Pairing of 16 active neutrons in the orbits above ¹³²Sn: quasi-spin bounds

Above a frozen core, the model keeps five levels (f7/2, p3/2, p1/2, h9/2, f5/2) at ε = 0, 0.9, 1.4, 1.6, 2 MeV, with room for 4, 2, 1, 5, 3 time-reversed pairs. Of the 16 neutrons, two in h9/2 stay unpaired (seniority 2), and their fixed energy 3.2 is left out. With p_j pairs in level j, and S₊ = Σ S_j₊ creating a pair in any state,
H = 1.8 p₂ + 2.8 p₃ + 3.2 p₄ + 4 p₅ − G S₊S₋, G = 0.25 MeV.
Bound the lowest energy E in this sector.

Bounds are rounded outwards (lower ones down, upper ones up), and the terms that go into them to the safe side. Gaps come from the printed numbers, unless stated otherwise.

Blocking leaves Ω = 4, 2, 1, 3, 3 places for 7 pairs. The levels are quasi-spins 2, 1, 1/2, 3/2, 3/2, with S_j₊S_j₋ = p_j(Ω_j − p_j + 1). The Fermi sea p = (4, 2, 1, 0, 0) gives E ≤ 6.4 − 0.25·(4·1 + 2·1 + 1·1) = 4.65. The total quasi-spin is ≤ 13/2, so its Casimir gives S₊S₋ ≤ 7·7 = 49 and E ≥ 6.4 − 0.25·49 = −5.85. The state φ that attains 49 fills each level to 7/13, and has energy (7/13)·28 − 12.25 ≤ 2.83.

Cauchy–Schwarz. Here the hole ordering S₊S₋ = S₋S₊ + 1 does better. With weights w = 0.23, 0.18, 0.12, 0.22, 0.25 of sum 1, S₋S₊ ≤ Σ S_j₋S_j₊/w_j, so H ≥ Σ f_j(p_j) − 0.25 with convex f_j:
f₁ = −(0.25/0.23)(p + 1)(4 − p), increments −2.17, 0, 2.17, 4.35
f₂ = 1.8 p − (0.25/0.18)(p + 1)(2 − p), increments 1.80, 4.58
f₃ = 2.8 p − (0.25/0.12)(p + 1)(1 − p), increments 4.88
f₄ = 3.2 p − (0.25/0.22)(p + 1)(3 − p), increments 2.06, 4.34, 6.61
f₅ = 4 p − (0.25/0.25)(p + 1)(3 − p), increments 3.00, 5.00, 7.00
The 7 smallest increments end at 4.34 (next: 4.35) and give p = (3, 1, 0, 2, 1), so E ≥ −4.348 − 0.978 − 2.084 + 2.99 + 0 − 0.25 ≥ −4.67.

Pair vibrations (RPA). Close the lowest two levels, with six pairs and energy 3.6. Let b = S_j₋/√Ω_j above and S_j₊/√Ω_j below. Then b†b is at most the number of excitations and [b, b†] ≤ 1, so Bogoliubov's sum of squares for true bosons, if stable, still bounds H from below. Give the bosons the coupling 0.075, and bound the other 0.175 of G by the Casimir. The modes solve
4/z + 2/(z − 1.8) + 1/(2.8 − z) + 3/(3.2 − z) + 3/(4 − z) = 1/0.075.
At z = 2.43 the left side is at most 1.647 + 3.175 + 2.703 + 3.897 + 1.911 < 1/0.075, so this chemical potential is stable, and the roots below that are ≤ 0.322 and 2.177. Their shifts from the closed levels give the zero-point energy, and the extra pair counts at the chemical potential, so E ≥ 3.6 + 2.43 − (0.322 − 0) − (2.177 − 1.8) − 0.175·49 ≥ −3.25.

Two-level pieces. Write H as a sum of four pieces, each with one step of the spectrum and a share of G, so that E is at least the sum of their minima. With q pairs above level k, a piece is tridiagonal in q, for two quasi-spins that Perron–Frobenius makes maximal.
k | piece | quasi-spins | q | lowest ≥
1 | 1.8 q − 0.1 S₊S₋ | 2, 9/2 | 3 to 7 | 2.259
2 | 1 q − 0.0775 S₊S₋ | 3, 7/2 | 1 to 7 | −0.884
3 | 0.4 q − 0.0325 S₊S₋ | 7/2, 3 | 0 to 6 | −0.635
4 | 0.8 q − 0.04 S₊S₋ | 5, 3/2 | 0 to 3 | −1.320
Piece 1 has diagonal (2.9, 4.2, 5.9, 8, 10.5) and off-diagonal −0.1·(√96, √150, 12, √84). Shifted by −2.259, its pivots are 0.641, 0.443, 0.258, 0.151, 2.7 > 0.
Piece 2 has diagonal (−0.0075, 0.295, 0.9075, 1.83, 3.0625, 4.605, 6.4575) and off-diagonal −0.0775·(√72, √150, √192, √180, √120, √42). Shifted by 0.884, its pivots are 0.877, 0.686, 0.477, 0.299, 0.326, 3.28, 7.3 > 0.
Piece 4 has diagonal (−1.12, −0.52, 0.24, 1.16) and off-diagonal −0.04·(√84, √120, √90). Shifted by 1.320, its pivots are 0.200, 0.128, 0.0600, 0.080 > 0.
Summing all four, E ≥ −0.58.

Barta. No off-diagonal element of H is positive, so E is at least the least local energy Hψ/ψ of any ψ > 0. With the amplitude Π x_j^p_j on each placement of the 7 pairs, Hψ/ψ = Σ 2ε_j p_j − G[7 + (Σ p_j/x_j)(Σ (Ω_j − p_j) x_j)]. For x = 1, 0.78, 0.55, 0.46, 0.36, the five lowest of the 77 fillings p and the highest are
(4, 0, 0, 3, 0): 9.6 − 0.25·(7 + 10.522·3.19) ≥ −0.55
(0, 0, 1, 3, 3): 24.4 − 0.25·(7 + 16.674·5.56) ≥ −0.53
(4, 2, 0, 1, 0): 6.8 − 0.25·(7 + 8.739·2.55) ≥ −0.53
(4, 0, 0, 0, 3): 12 − 0.25·(7 + 12.334·3.49) ≥ −0.52
(4, 2, 1, 0, 0): 6.4 − 0.25·(7 + 8.383·2.46) ≥ −0.51
(1, 2, 1, 3, 0): 16 − 0.25·(7 + 11.905·4.08) ≥ 2.10
So E ≥ −0.55.

The projected BCS state (S₁₊ + 0.6 S₂₊ + 0.42 S₃₊ + 0.37 S₄₊ + 0.29 S₅₊)⁷|blocked⟩/7! has a squared norm of about 0.811, the t⁷ coefficient of (1 + t)⁴ (1 + 0.36 t)² (1 + 0.1764 t) (1 + 0.1369 t)³ (1 + 0.0841 t)³. It has ⟨p⟩ ≈ 3.36, 1.28, 0.444, 1.13, 0.786 and, from unrounded values, Σ 2ε_j⟨p_j⟩ ≤ 10.30119 and ⟨S₊S₋⟩ ≥ 40.09707, so E ≤ 10.30119 − 0.25·40.09707 ≤ 0.2770. Barta's least and greatest local energies Hψ/ψ for a converged ψ > 0 (77 components, 20 ms) give 0.2695 ≤ E ≤ 0.2696, with ⟨p⟩ ≈ 3.37, 1.28, 0.450, 1.12, 0.768. That upper bound is a gain of 4.3804 MeV on the sea, of which this projected state misses 0.17%.

The column G = 0.25 gives the gap from each lower bound above to 0.2696, as a share of that gain. The other two use their own gains, and retuned, unrounded bounds.
method | G = 0.0625 | G = 0.25 | G = 1 | time
Casimir | 1455% | 140% | 24% | <1 ms
Cauchy–Schwarz | 440% | 113% | 60% | 40 ms
bosons | 57% | 80% | 16% | 0.1 s
two-level pieces | 229% | 19% | 0.76% | 50 ms
Barta | 153% | 19% | 1.0% | 30 ms